Ground-state energy of soft matter in 8 dimensions with the double-Gaussian potential exp(−1.2r²) − 0.25 exp(−3.6r²)

Identical classical particles lie in 8 dimensions at mean density 1, with the pair energy v(r) = exp(−1.2r²) − 0.25 exp(−3.6r²). They may coincide. Bound e₀, the infimum of the energy per particle e over all periodic configurations, with any cell and any number of particles in it.

Bounds are rounded outwards (lower ones down, upper ones up). Unless stated otherwise, gaps come from the printed bounds, and shares of the gap are rounded so that they add up.

Poisson summation gives, for any smooth and rapidly falling radial h,
e = [ĥ(0) − h(0)]/2 + ½ Σ n (v − h)(r) + ½ Σ m ĥ(k),
where n is the mean number of partners at distance r, m ≥ 0 is the Bragg intensity at |k| > 0 (1 for each reciprocal vector of a lattice), and transforms use exp(−2πik·x). The first term is Cohn and Kumar's bound if h ≤ v and ĥ ≥ 0. Numerically v̂(0) = 46.83, and v̂ dips to −0.0031 at k = 1.12, so h = v isn't allowed. The E₈ crystal has its first Bragg shell at 1.414, and putting that at the dip would take (1.414/1.12)⁸ = 6.5 particles per site.

The best trial crystal from a wider scan, and four of its rivals, with each pair on a site costing v(0) = 0.75. Both v and e use the unrounded r, and e covers all shells, with the tail bounded.
crystal | per site | first three r (n) on other sites | v(r) | e, at most
E₈ | 10 | 1.886 (2400), 2.667 (21600), 3.266 (67200) | 0.0140, 0.000196, 2.75×10⁻⁶ | 22.4042738
E₈ | 9 | 1.861 (2160), 2.632 (19440), 3.224 (60480) | 0.0157, 0.000245, 3.84×10⁻⁶ | 22.41037
E₈ | 11 | 1.908 (2640), 2.699 (23760), 3.306 (73920) | 0.0126, 0.000160, 2.02×10⁻⁶ | 22.41151
E₈ | 8 | 1.834 (1920), 2.594 (17280), 3.177 (53760) | 0.0177, 0.000312, 5.51×10⁻⁶ | 22.4304
E₈ | 12 | 1.929 (2880), 2.729 (25920), 3.342 (80640) | 0.0115, 0.000132, 1.51×10⁻⁶ | 22.4315

A certificate of degree 3. With x = 0.4πr² and y = πk²/0.4, the transform takes x, x², x³ times e⁻ˣ to 4 − y, 20 − 10y + y², 120 − 90y + 18y² − y³ times 0.4^(−4) e⁻ʸ. So
h = (0.7494 + 0.1118x + 0.00195x² − 0.0008572x³) e⁻ˣ has
ĥ = 0.4^(−4) (1.132736 − 0.054152y − 0.0134796y² + 0.0008572y³) e⁻ʸ.
Interval arithmetic proves h ≤ v and ĥ ≥ 0. It's nearly tight at r = 0 (v = 0.7500, h = 0.7494), r = 2.1 (v = 0.005032, h = 0.005029) and k = 1.27 (ĥ = 3.2×10⁻⁶). With ĥ(0) = 44.248 it gives e₀ ≥ 21.74.

Higher degrees, verified in the same way, with the best of five widths. Gaps are relative to the correlation energy, 1.011, by which the upper bound undercuts the 23.415 of uncorrelated particles. The shells (uncertified) are the first with a weight over 0.001 in the relaxed optimum, the cheapest n, m ≥ 0 that obey Poisson's formula to that degree. No configuration need have them.
degree | x/πr² | r (n) | k (m) | lower bound | gap | seconds (for that width)
3 | 0.4 | 0 (11.9), 2.098 (6787) | 1.266 (6307) | 21.772 | 63% | 0.02
7 | 0.4 | 0 (10.3), 1.948 (3244), 2.882 (5.26×10⁴) | 1.067 (307) | 22.3232 | 8.0% | 0.03
15 | 0.6 | 0 (9.01), 1.888 (2421), 2.677 (22891) | 1.061 (242), 1.505 (2279) | 22.40178 | 0.25% | 0.05
27 | 0.6 | 0 (8.95), 1.885 (2390), 2.666 (2.15×10⁴) | 1.061 (240), 1.501 (2164) | 22.404161 | 0.011% | 0.1
41 | 0.4 | 0 (8.95), 1.885 (2388), 2.665 (2.15×10⁴) | 1.061 (240), 1.501 (2160) | 22.4042503 | 0.0023% | 0.3
So 22.4042503 ≤ e₀ ≤ 22.4042738.

The gap, from unrounded values, shell by shell in the best trial state:
shell | n or m | share of gap
r = 0 | 9 | 0.8%
r = 1.886 | 2400 | 19.0%
r = 2.667 | 21600 | 5.5%
k = 1.061 | 240 | 37.8%
k = 1.5 | 2160 | 7.3%
k = 1.837 | 6720 | 1.5%
Farther shells supply 28.1%.

The last h also proves e₀ ≥ 22.7792503ρ − 0.375 at every density ρ. If no two particles are closer than r₀, h ≤ v is only needed beyond it, and degree 41 gives e ≥ 22.40952 for r₀ = 0.05. So no configuration that keeps all particles 0.05 apart can reach e₀.